Temple's bound for H₇⁶⁺ as a piece of the body-centred cubic lattice

Nuclei 1–7, each of charge 1, are fixed at (0,2,1), (1,1,0), (1,1,2), (1,3,0), (2,0,1), (2,2,3) and (3,1,0), in units of 3/√3. An electron in ℝ³, at distances r₁, …, r₇ from them, has H = −½Δ − 1/r₁ − … − 1/r₇ in atomic units. We enclose its ground energy E from a trial function's mean ⟨H⟩ and variance σ².

Bounds are rounded outwards (lower ones down, upper ones up), and gaps come from the printed numbers. Each basis's ⟨H⟩ and Eckart's numerator are rounded up, and ρ and Eckart's denominator down.

The point group Cs makes the sites within {1,5} and {4,7} equivalent. The distances, which the sums use unrounded, are
site | to 1 | to 2 | to 3 | to 4 | to 5 | to 6 | to 7 | others' charge/distance, summed | ⟨H⟩ in its 1s orbital
1 | 0 | 3 | 3 | 3 | 4.90 | 4.90 | 5.74 | 1.58 | −2.07
2 | 3 | 0 | 3.46 | 3.46 | 3 | 5.74 | 3.46 | 1.71 | −2.20
3 | 3 | 3.46 | 0 | 4.90 | 3 | 3 | 4.90 | 1.70 | −2.19
4 | 3 | 3.46 | 4.90 | 0 | 5.74 | 5.74 | 4.90 | 1.38 | −1.87
6 | 4.90 | 5.74 | 3 | 5.74 | 4.90 | 0 | 5.74 | 1.26 | −1.76

The ground state has no node, so the group leaves it unchanged, and all trial functions below are invariant too. If ρ is at most the next level of that symmetry, then ⟨(H−E)(H−ρ)⟩ ≥ 0, so E ≥ ⟨H⟩ − σ²/(ρ − ⟨H⟩) once ⟨H⟩ < ρ. Birman–Schwinger with N Sturmian shells on each of the 7 sites and a bounded tail certifies these floors under the first three such levels:
N | lowest | second | third | time
2 | −4.51 | −4.51 | −4.50 | 20 ms
4 | −2.64 | −2.53 | −2.47 | 30 ms
6 | −2.43 | −2.20 | −2.04 | 0.1 s
8 | −2.40 | −2.15 | −1.96 | 0.6 s
10 | −2.393 | −2.137 | −1.936 | 2.7 s
So take ρ = −2.14.

As a first trial function u, add up
6e^(−0.8rᵢ²) for i = 1,5;
2e^(−0.1r₂²) + 10e^(−0.8r₂²);
2e^(−0.1r₃²) + 9e^(−0.8r₃²);
2e^(−0.8rᵢ²) for i = 4,7;
e^(−0.8r₆²).
With T = −½Δ and V = T − H, normalized u has ⟨T⟩ = 0.418, ⟨V⟩ = 2.672, ‖Tu‖² = 0.703, 2⟨Tu,Vu⟩ = 3.129 and ⟨V²⟩ = 7.972. So ⟨H⟩ is in [−2.254, −2.253] and σ² = ‖Hu‖² − ⟨H⟩² ≈ 0.703 − 3.129 + 7.972 − 5.078, from unrounded integrals, is at most 0.469, which gives E ≥ −2.254 − 0.469/0.113 ≥ −6.41.

Now give each site Gaussians with exponents 0.02×2.5ʲ, j = 0–31 for s, 1–10 for p, 1–6 for d and 2–4 for f, and keep their combinations of that symmetry; the interval integrals take 16 s. Temple uses the Ritz vector, and Lehmann's bound is Temple's maximized over the basis, which grows in j or in angular momentum, whichever gives the smaller σ². The split is the percentage of σ² within 0.12 of a site, from 0.12 to 1.2, and beyond 1.2 (uncertified).
basis | size | ⟨H⟩ | σ² ≤ | split | Temple | Lehmann | its gap/(−E)
s, j≤3 | 20 | −2.281 | 0.313 | 30/49/21 | −4.51 | −4.38 | 88%
sp, j≤3 | 56 | −2.340 | 0.230 | 36/54/10 | −3.49 | −3.35 | 42%
sp, j≤6 | 107 | −2.382 | 0.166 | 84/14/2 | −3.07 | −2.92 | 23%
sp, j≤10 | 175 | −2.383 | 0.0373 | 88/3/9 | −2.54 | −2.53 | 6.2%
sp, j≤15 | 200 | −2.3836 | 0.00791 | 45/12/43 | −2.417 | −2.413 | 1.2%
spd, j≤15 | 314 | −2.3854 | 0.00371 | 93/2/5 | −2.401 | −2.400 | 0.61%
spd, j≤20 | 339 | −2.38548 | 0.000612 | 57/12/31 | −2.3880 | −2.3878 | 0.097%
spd, j≤25 | 364 | −2.38548 | 0.000305 | 14/24/62 | −2.3868 | −2.3865 | 0.043%
spdf, j≤25 | 442 | −2.385530 | 7.12×10⁻⁵ | 52/17/31 | −2.38582 | −2.38578 | 0.010%
spdf, j≤31 | 472 | −2.385530 | 3.82×10⁻⁵ | 11/32/57 | −2.38569 | −2.38565 | 0.0050%
In the last row Temple's bound is 3.82×10⁻⁵/0.246 ≈ 0.00016 under ⟨H⟩, and beats the Sturmian floor −2.393.

Raising the top exponent from 18626 to 1.8×10⁶ divides σ² by 6.1 and lifts Temple's bound by 0.013, while the unrounded ⟨H⟩ moves by 7×10⁻⁹. A missing cusp costs variance in proportion to (charge × ψ)² at the site. The best ψ has |ψ| = 0.19 at {1,5}, |ψ| = 0.32 at {2}, |ψ| = 0.28 at {3}, |ψ| = 0.063 at {4,7} and |ψ| = 0.032 at {6}, which, counting every site, predicts shares of 28%, 39%, 30%, 3% and <1%; within 0.12 of the sites, the row spd, j≤15 has 27%, 39%, 30%, 3% and <1%.

Leaving out some of the 472 functions moves the two unrounded bounds as follows:
left out | ⟨H⟩ rises by | Lehmann falls by
j>10 | 6.4×10⁻⁶ | 0.12
exponents up to 0.05 | 3.0×10⁻⁷ | 5.6×10⁻⁶
p | 0.0017 | 0.026
d | 0.00078 | 0.0073
f | 4.9×10⁻⁵ | 0.00072
those on {1,5} | 0.013 | 0.084
those on {2} | 0.017 | 0.016
those on {3} | 0.014 | 0.0094
those on {4,7} | 0.0016 | 0.0050
those on {6} | 0.00021 | 0.00086

The second level's floor from N = 4, −2.53, is under E itself and can't serve as ρ. With ρ = −2.2 from N = 6, Temple's last gap would be 0.00021 in place of 0.00016. Lehmann's method with two levels under ρ = −1.94 gives E ≥ −2.38560. Its floor for the second level of this symmetry, with the second Ritz value, puts that level in [−2.12427, −2.12413], which is [0.26126, 0.26147] above E. By Eckart's inequality, at most (⟨H⟩ − E)/(ρ − E) ≤ 7.0×10⁻⁵/0.245 ≤ 0.00029 of the last Ritz vector's squared norm lies outside the true state. Altogether −2.3856 ≤ E ≤ −2.38553.